42 electrons in a two-dimensional parabolic dot

N = 42 electrons have H = Σ½(pᵢ² + rᵢ²) + ΣV(rᵢⱼ) on ℝ², in oscillator units, with V = 0.5/r for each of 861 pair distances r. The ratio of the oscillator length to the effective Bohr radius is thus 0.5. E is the ground-state energy.

Bounds are rounded outwards (lower ones down, upper ones up), and the constants in the Onsager bound in the safe direction. Gaps come from the printed numbers.

Filling shells gives 2 × 1 + 4 × 2 + 6 × 3 + 8 × 4 + 10 × 5 + 12 × 6 = 182 for V = 0, of which 181 is internal. Keeping fractions x of the internal kinetic energy and y of the trap leaves 181√(xy).

Tangent: convexity in r² gives 1/r ≥ 3/(2 × 3.5) − r²/(2 × 3.5³). Over 861 pairs that uses 42 × 0.5/3.5³ = 0.48980 of the trap, so E ≥ 1 + 181√0.51020 + 645.75/3.5, at least 314.78.

Pairs: give them 0.05 of the kinetic energy and 0.52 of the trap, as 0.1p²/42 + 0.52r²/84 + 0.5/r each. Its levels are certified to be at least 0.2252 if even and 0.2254 if odd, and the Young diagram [2²¹] allows the most even pairs, (861 − 399)/2 = 231. So E ≥ 1 + 181√(0.95 × 0.48) + 231 × 0.2252 + 630 × 0.2254 ≥ 317.24. Giving them everything, as Hall and Post do, yields 274.36.

Onsager: centre a countercharge 42 on the centre of mass, ρ = 0, with surface density ∝ √(4.45² − ρ²). In the plane its potential is at least 31.5π(1 − ρ²/39.605)/4.45, and its self-energy is 529.2π/4.45. Spreading each electron on a sphere of radius 4.45/√126 costs at most √126/4.45. As field energy is positive, ΣV + 0.56151 × ½Σρᵢ² ≥ 0.5 × (560.403 − 105.944) up to rounding, so E ≥ 1 + 181√0.43849 + 227.229, at least 348.08.

From above, take the closed-shell determinant at internal frequency Ω. By relative quanta q, with 1/r in units of √(πΩ/2):
q | pairs | ⟨1/r⟩ | product
0 | 12495/256 | 1 | 48.809
1 | 25011/128 | 1/2 | 97.699
2 | 18081/256 | 1/2 | 35.314
3 | 6363/32 | 3/8 | 74.566
4 | 7455/128 | 3/8 | 21.841
5 | 9009/64 | 5/16 | 43.989
6 | 4557/128 | 5/16 | 11.125
7 | 2331/32 | 35/128 | 19.918
8 | 3843/256 | 35/128 | 4.105
9 | 2835/128 | 63/256 | 5.451
10 | 693/256 | 63/256 | 0.666
The sum is 363.483, so the energy is 1 + 90.5(Ω + 1/Ω) + 227.779√Ω, and Ω = 0.62 gives E ≤ 382.44.

Relative to the shift 382.44 − 182, the gaps are 34% for the tangent, 33% for pairs and 17% for Onsager, so 348.08 ≤ E ≤ 382.44.

For other N:
N | free | tangent point | tangent bound | radius | Onsager | Ω | upper
21 | 65 | 2.9 | 103.60 | 3.75 | 108.53 | 0.67 | 122.87
41 | 176 | 3.5 | 303.13 | 4.45 | 334.56 | 0.62 | 367.92
43 | 189 | 3.55 | 327.26 | 4.5 | 362.45 | 0.62 | 397.86
84 | 516 | 4.25 | 962.75 | 5.4 | 1115.07 | 0.58 | 1196.28